Quantum Max Cut on a graph with 8 vertices and 16 edges

On 8 qubits, hᵢⱼ = (1 − SWAPᵢⱼ)/2 projects on a singlet. Bound the top eigenvalue λ of Σ hᵢⱼ over the 16 edges 1–2, 1–4, 1–8, 2–3, 2–5, 2–7, 3–4, 3–6, 4–5, 4–6, 4–8, 5–6, 5–8, 6–7, 6–8, 7–8.

Bounds are rounded outwards (lower ones down, upper ones up). Percentages come from the printed bounds, and the share of λ that the matching achieves is rounded down.

Any state's score bounds λ from below. A maximum cut, {1,3,5,7} | {2,4,6,8}, misses 4–6, 4–8, 6–8, and scores 13/2 as a product state. Singlets on the matching 1–8, 2–7, 3–6, 4–5 leave 1/4 on the other edges, and score 4 + 12/4 = 7.

From above, a star of d edges has Σh ≤ (d+1)/2, so the positive parts of 2⟨h⟩ − 1 form a fractional matching. Its dual, yᵢ + yⱼ ≥ 1 with y = 1/2 on every vertex, gives λ ≤ (16 + 4)/2 = 10.

Squares of Hermitian operators are nonnegative, and expand by h² = h and {hᵢⱼ, hᵢₖ} = (hᵢⱼ + hᵢₖ − hⱼₖ)/2. Images are under the 6 symmetries generated by (3 7)(4 8) and (1 3)(6 8).
  (2 − (h₁₂ + h₁₄ + h₁₈))² = 4 − 2(h₁₂ + h₁₄ + h₁₈) − 0.5(h₂₄ + h₂₈ + h₄₈), weight 52, 3 images
  (7 − 3(h₁₂ + h₂₃ + h₂₇) − 2h₂₅)² = 49 − 21(h₁₂ + h₂₃ + h₂₇) − 15h₂₅ − 4.5(h₁₃ + h₁₇ + h₃₇) − 3(h₁₅ + h₃₅ + h₅₇), weight 8
  (4 − h₂₅ − 2(h₄₅ + h₅₆ + h₅₈))² = 16 − 4h₂₅ − 7(h₄₅ + h₅₆ + h₅₈) − (h₂₄ + h₂₆ + h₂₈) − 2(h₄₆ + h₄₈ + h₆₈), weight 39
  (3 − 2(h₁₄ + h₁₈ + h₄₈))² = 9 − 6(h₁₄ + h₁₈ + h₄₈), weight 28, 3 images
The weighted sum is ≥ 0, with constant 3×52×4 + 8×49 + 39×16 + 3×28×9 = 2396. Dropping non-edges, each coefficient of −h should reach 272:
  1–2, 2–3, 2–7: 52×2 + 8×21 = 272
  1–4, 1–8, 3–4, 3–6, 6–7, 7–8: 52×2 + 28×6 = 272
  2–5: 8×15 + 39×4 = 276
  4–5, 5–6, 5–8: 39×7 = 273
  4–6, 4–8, 6–8: 52×0.5 + 39×2 + 28×6 = 272
So λ ≤ 2396/272 < 8.8089.

Diagonalization certifies 8.47398 ≤ λ ≤ 8.47399. Measured from the lower end, the stars are 18% off and these squares 4.0%. At level k of a hierarchy, a semidefinite program finds the best sum of squares of degree-k polynomials in Paulis or swaps:
  Pauli level 1 (9 moments): λ ≤ 11.5428, 36% off
  swap level 1 (53 moments): λ ≤ 8.4942, 0.24% off
  Pauli level 2 (53 moments): λ ≤ 8.4769, 0.034% off
  swap level 1 plus products of two edges (139 moments, 0.2 s): λ ≤ 8.47399, <0.001% off

Uncertified ⟨h⟩ at swap level 1 (in brackets, the top eigenstate), for one edge of each symmetry class: 0.61 (0.61) on 1–2, 0.67 (0.67) on 1–4, 0.58 (0.59) on 2–5, 0.61 (0.61) on 4–5, 0.07 (0.06) on 4–6.

Total spin 4 scores 0. For each lower total spin S, the top eigenvalue, and its bound from swap level 1 with ⟨hS²⟩ = S(S+1)⟨h⟩ imposed:
  S = 3, irrep [7,1], dimension 8 − 1 = 7: x/2 ≈ 3.366, where x² − 10x + 22 = 0; bound 3.367
  S = 2, irrep [6,2], dimension 28 − 8 = 20: x/2 ≈ 5.900, where x³ − 26x² + 214x − 548 = 0; bound 5.976
  S = 1, irrep [5,3], dimension 56 − 28 = 28: 7.631; bound 7.706
  S = 0, irrep [4,4], dimension 70 − 56 = 14: x/2 ≈ 8.474, where x⁴ − 46x³ + 767x² − 5494x + 14230 = 0; bound 8.493
Only S = 0 has a bound reaching λ.

By the printed squares alone, the matching achieves 7/8.8089 ≥ 79.4% of λ.